Counting the levels of a potential that changes its power

In the continuum in three dimensions, H = −∇² + V(r) (ħ = 1, mass ½), with V(r) = 30r√(1 + r²). For E = 90, 70 and 50, limit the number N(ℓ) of levels below E with angular momentum ℓ, and the total Σ(2ℓ + 1)N(ℓ).

Limits and their constants are rounded outwards to the digits shown (lower ones down, upper ones up), before being turned into whole counts. The tables' limits and the percentages come from the printed numbers.

In t = ln r, N(ℓ) counts the levels of −d²/dt² − q below −λ², where λ = ℓ + ½ and q = r²(E − V). At E = 90, q = 90r² − 30r³√(1 + r²), which peaks at r ≈ 1.1 and vanishes at 1.59. As q ≤ 49.62 ≤ 7.5², only ℓ ≤ 6 can count (Hardy). Each nodal interval needs its own share of ∫q₊^p dt, where q₊ = max(q, 0) (Bargmann for p = 1, otherwise Glaser–Martin–Grosse–Thirring):
∫q₊ dt ≈ 50.603, times 1/2, gives N ≤ 25.31/λ
∫q₊² dt ≈ 1671.9, times 3/16, gives N ≤ 313.5/λ³
∫q₊⁴ dt ≈ 2818700, times 945/8192, gives N ≤ 325200/λ⁷
∫√q₊ dt ≈ 11.280, times 2/π, gives N ≤ 7.19, as V is monotonic (Calogero–Cohn)
Solvable wells in t, with y ∝ r^b, give both limits. Morse's c + A(2y − y²) has ⌈(√A − √(λ² − c))/|b| − ½⌉ levels. A negative count means none. Interval arithmetic proves:
(a) Aimed at ℓ = 0, y = (r/1.1)² allows q ≥ 48(2y − y²), so N ≥ ⌈2.964 − λ/2⌉.
(b) Aimed at ℓ = 0, y = (r/1.2)² allows q ≤ 0.07 + 60(2y − y²), so N ≤ ⌈3.373 − √(λ² − 0.07)/2⌉.
The table has the three integral limits that depend on λ, which are to be rounded down, and the lettered ones, which are to be rounded up. Then come the range that all the limits prove, Calogero and Cohn's included, and the true N from a validated node count.
ℓ | p=1 | p=2 | p=4 | (a) | (b) | proved | N
0 | 50.7 | 2510 | 41700000 | 2.71 | 3.17 | 3–4 | 3
1 | 16.9 | 92.9 | 19100 | 2.21 | 2.64 | 3 | 3
2 | 10.2 | 20.1 | 533 | 1.71 | 2.14 | 2–3 | 2
3 | 7.24 | 7.32 | 50.6 | 1.21 | 1.63 | 2 | 2
4 | 5.63 | 3.45 | 8.71 | 0.71 | 1.13 | 1–2 | 1
5 | 4.61 | 1.89 | 2.14 | 0.21 | 0.63 | 1 | 1
6 | 3.90 | 1.15 | 0.67 | −0.29 | 0.13 | 0 | 0
The total, 56, is bracketed by 3 + 9 + 10 + 14 + 9 + 11 = 56 and 4 + 9 + 15 + 14 + 18 + 11 = 71. For ℓ ≤ 6, Bargmann alone allows 325, and all the integrals 150. Numerically, as λ rises from ½, N drops at λ ≈ 2.14, 4.10 and 6.06. These have Σλ ≈ 12.30 and Σλ³ ≈ 301.3, which are 49% and 96% of their Lieb–Thirring limits, 25.31 and 313.5.

At E = 70, q = 70r² − 30r³√(1 + r²), which peaks at r ≈ 0.96 and vanishes at 1.37. As q ≤ 27.73 ≤ 5.5², only ℓ ≤ 4 can count. The integrals are about 28.469, 525.763, 276750 and 8.4819, so N ≤ 14.24/λ, 98.59/λ³, 31930/λ⁷ and 5.40.
(a) Aimed at ℓ = 0, y = (r/0.96)² allows q ≥ 27(2y − y²), so N ≥ ⌈2.098 − λ/2⌉.
(b) Aimed at ℓ = 3, y = (r/0.96)² allows q ≤ 2.79 + 25(2y − y²), so N ≤ ⌈2.000 − √(λ² − 2.79)/2⌉ for λ² > 2.79.
(c) Aimed at ℓ = 0, y = (r/1.1)² allows q ≤ 0.09 + 38(2y − y²), so N ≤ ⌈2.583 − √(λ² − 0.09)/2⌉.
ℓ | p=1 | p=2 | p=4 | (a) | (b) | (c) | proved | N
0 | 28.5 | 789 | 4090000 | 1.84 | none | 2.39 | 2–3 | 2
1 | 9.50 | 29.3 | 1870 | 1.34 | none | 1.85 | 2 | 2
2 | 5.70 | 6.31 | 52.4 | 0.84 | 1.07 | 1.35 | 1–2 | 1
3 | 4.07 | 2.30 | 4.97 | 0.34 | 0.47 | 0.84 | 1 | 1
4 | 3.17 | 1.09 | 0.86 | −0.16 | −0.08 | 0.34 | 0 | 0
The total, 20, is bracketed by 2 + 6 + 5 + 7 = 20 and 3 + 6 + 10 + 7 = 26.

At E = 50, q = 50r² − 30r³√(1 + r²), which peaks at r ≈ 0.78 and vanishes at 1.11. As q ≤ 12.37 ≤ 4.5², only ℓ ≤ 3 can count. The integrals are about 12.849, 105.95, 11100 and 5.7206, so N ≤ 6.425/λ, 19.87/λ³, 1281/λ⁷ and 3.65.
(a) Aimed at ℓ = 0, y = (r/0.78)² allows q ≥ 12(2y − y²), so N ≥ ⌈1.232 − λ/2⌉.
(b) Aimed at ℓ = 2, y = (r/0.78)² allows q ≤ 1.37 + 11(2y − y²), so N ≤ ⌈1.159 − √(λ² − 1.37)/2⌉ for λ² > 1.37.
(c) Aimed at ℓ = 0, y = (r/0.88)² allows q ≤ 0.06 + 17(2y − y²), so N ≤ ⌈1.562 − √(λ² − 0.06)/2⌉.
ℓ | p=1 | p=2 | p=4 | (a) | (b) | (c) | proved | N
0 | 12.9 | 159 | 164000 | 0.98 | none | 1.35 | 1–2 | 2
1 | 4.29 | 5.89 | 74.98 | 0.48 | 0.69 | 0.83 | 1 | 1
2 | 2.57 | 1.28 | 2.10 | −0.02 | 0.06 | 0.32 | 0–1 | 1
3 | 1.84 | 0.47 | 0.20 | −0.52 | −0.49 | −0.18 | 0 | 0
The total, 10, is bracketed by 1 + 3 = 4 and 2 + 3 + 5 = 10.